Random pinning in a harmonic breathing kagome lattice: the zero-point energy

Atoms of mass 1 on the infinite breathing kagome lattice (up and down triangles share corners) have one displacement x each. A site has 2 up bonds and 2 down bonds. A bond costs ½K(x_i − x_j)², with K = 1 (up) and 3 (down), and each site has a tether x². Independently, with probability 1/2, each tether is removed.
Bound the quantum ground-state energy per atom, e, with ħ = 1.

Bounds and ranges, including those in percent, are rounded outwards (lower ends down, upper ends up). Gaps and other percentages come from the printed bounds.

Let ξ = 1 or 0 be the factor on a tether's stiffness, so that ξ_k = ⟨ξᵏ⟩ = 1/2 for every k ≥ 1. With D the force-constant matrix in mass-weighted coordinates, e = ½ tr √D per atom. This is 1.528940 to 1.528941 if every ξ = 1, and 1.325475 to 1.325503 if every ξ = 0. It is jointly concave in the ξ's and, as a trace norm, jointly convex in their square roots. By Jensen's inequality, the uniform crystal with ξ = 1/2 gives e ≤ 1.4347, and that with ξ = 1/4 = ⟨√ξ⟩² gives e ≥ 1.3829. Raising one ξ lowers D^(−1/2), and with it the slope of e in any other, so e is also concave in the probability. Two pure domains thus give e ≥ 1/2 × 1.528940 + 1/2 × 1.325475 ≥ 1.4272.

At most μ₀ = 1 mode per atom can have ω > 0. The moments μ_k = tr Dᵏ per atom are sums over closed walks on the atoms. Staying has the weight (8 + 2ξ)/m, and stepping along a bond −K/m. Using one tether j times brings a factor ξ_j:
μ₁ = 8 + 2ξ₁ = 9
μ₂ = 84 + 32ξ₁ + 4ξ₂ = 102
μ₃ = 936 + 504ξ₁ + 96ξ₂ + 8ξ₃ = 1240
μ₄ = 10620 + 7488ξ₁ + 1856ξ₂ + 160ξ₁² + 256ξ₃ + 16ξ₄ = 15468

Now 2e sums ω over the modes, and μ_k sums ω²ᵏ. By Hölder's inequality, e ≤ ½√(μ₀μ₁) ≤ 1.5000 and e ≥ ½√(μ₁³/μ₂) ≥ 1.3366. Polynomials that are nonnegative for ω ≥ 0 and have no odd power beyond ω, summed over the modes, do better:
(ω − 1.5)²(ω − 3.5)²(ω² + 10ω + 30.25) = ω⁶ − 34.25ω⁴ + 576.4375ω² − 1312.5ω + 833.765625 ≥ 0, so 2625e ≤ 833.765625μ₀ + 576.4375μ₁ − 34.25μ₂ + μ₃, or e ≤ 1.4356.
ω(ω − 3)⁴(ω³ + 12ω² + 52.2ω + 86.4) = ω⁸ − 37.8ω⁶ + 567ω⁴ − 5103ω² + 6998.4ω ≥ 0, so 13996.8e ≥ 5103μ₁ − 567μ₂ + 37.8μ₃ − μ₄, or e ≥ 1.3929.

Such polynomials with n double roots need the moments up to μ_2n, and the best roots are Gauss nodes. The moments are exact, from an expansion in the fluctuations of ξ with the listed number of terms.
n | μ_2n/μ_(2n−1) | terms | e ≥ | e ≤ | gap/upper bound | seconds from n − 1 to n
2 | 12.5 | 22 | 1.4098 | 1.4346 | 1.7% | 0.002
3 | 12.8 | 72 | 1.4255 | 1.4314 | 0.41% | 0.003
4 | 13.0 | 218 | 1.42827 | 1.43043 | 0.15% | 0.004
5 | 13.1 | 640 | 1.42968 | 1.43030 | 0.043% | 0.005
6 | 13.2 | 1848 | 1.429971 | 1.430239 | 0.019% | 0.01
8 | 13.4 | 14722 | 1.430183 | 1.430223 | 0.0028% | 0.09
10 | 13.5 | 113019 | 1.430214 | 1.430221 | 0.00049% | 0.7
In all, 1.430214 ≤ e ≤ 1.430221.

The random mixture lies 0.209% to 0.212% above two pure domains. At other probabilities, with n = 12:
probability | μ₁ | μ₂ | e ≥ | e ≤ | excess over domains
0.1 | 9.8 | 116.4 | 1.509518 | 1.509519 | 0.061% to 0.062%
0.25 | 9.5 | 111 | 1.480104 | 1.480105 | 0.136% to 0.138%
0.75 | 8.5 | 93 | 1.378959 | 1.378975 | 0.188% to 0.192%
0.9 | 8.2 | 87.6 | 1.347223 | 1.347303 | 0.102% to 0.111%